The saturation field of the spin-1 Heisenberg J₁–J₂ chain with four-spin exchange

Each site n ∈ ℤ has a spin Sₙ of length 1 (ħ = 1), and

H = H₀ − h Sᶻ_total, with H₀ = Σₙ [Sₙ·Sₙ₊₁ + 0.5 Sₙ·Sₙ₊₂ − (Sₙ·Sₙ₊₁)(Sₙ₊₂·Sₙ₊₃)].

Bracket h_sat, the least h at which the polarized state is a ground state.

Bounds, and their ratios to the one-magnon threshold h₁, are rounded outwards (lower ones down, upper ones up). Those ratios and the excesses come from the printed numbers.

The polarized state has ⟨H₀⟩ = 1 + 0.5 × 1 − 1 = 0.5 per site. A magnon (one spin lowered by a step) of momentum k costs h + T(k), with T(k) = 1 − 2 cos k + cos 2k.

With u = cos k, h + T = h + 2u² − 2u. This is h at k = 0 and h + 4 at k = π. Over all k, the largest root in h occurs at cos k = 1/2. Below it a magnon lowers the energy, so h_sat ≥ h₁ = 0.5, where h + T = 2(u − 0.5)².

N magnons that change H₀ by E prove h_sat ≥ −E/N. A site named twice is lowered twice. On Bloch sums of the magnon pairs S₁S₂, S₁S₄, S₁S₆ and S₁S₈ with momentum π, H₀ changes by [[−1, 2, 0, 0], [2, 1, 1, 0], [0, 1, 2, 1], [0, 0, 1, 2]], with lowest level at most −2.3066, so h_sat ≥ 1.1533, above h₁. Each row below limits the span from the first magnon to the last, in sites, which cramps the larger N.

N | greatest span | states | momentum | mean span | h_sat ≥ | above h₁?
2 | 48 | 49 | π | 1.7 | 1.1534 | yes
3 | 24 | 324 | 0.54π | 3.1 | 1.7458 | yes
4 | 12 | 430 | 0 | 4.2 | 2.1835 | yes
5 | 8 | 378 | 0.52π | 5.2 | 2.3698 | yes
6 | 6 | 216 | 0 | 5.5 | 2.3414 | yes

The five magnons favour S₁S₂S₃S₄S₅ (2.9%), S₁S₂S₃S₄S₆ (2.6%) and S₁S₃S₄S₅S₆ (2.6%), with the rest spread over other configurations. A matrix-product state of bond dimension 16 has ⟨H₀⟩ ≤ −2.88612 and ⟨Sᶻ⟩ ≥ 0.10782 per site, which gives h_sat ≥ (0.5 + 2.88612)/(1 − 0.10782) ≥ 3.7953.

From above, H is the sum of the translates of

K = (1/3) (S₁·S₂ + S₂·S₃ + S₃·S₄) + (1/4) (S₁·S₃ + S₂·S₄) − (S₁·S₂)(S₃·S₄) − h[(1/4) (Sᶻ₁ + Sᶻ₂ + Sᶻ₃ + Sᶻ₄)],

whose polarized state lies below all its states with 1, 2, 3 and 4 magnons beyond h ≈ 3.568, 3.992, 4.821 and 5.845 respectively (no larger number needs more than the highest of these), so h_sat ≤ 5.845. Longer runs of sites, and added terms that cancel between translates, give these upper bounds:

cluster | equal shares | best terms added | excess over 3.7953 | time
S₁…S₄ | 5.845 | 4.527 | 19% | 0.1 s
S₁…S₅ | 4.922 | 4.065 | 7.1% | 0.4 s

So 3.7953 ≤ h_sat ≤ 4.065, which is 7.5 to 8.2 times h₁. The lower bound comes from the matrix-product state, and the upper from the row S₁…S₅, by separate certificates that are not printed.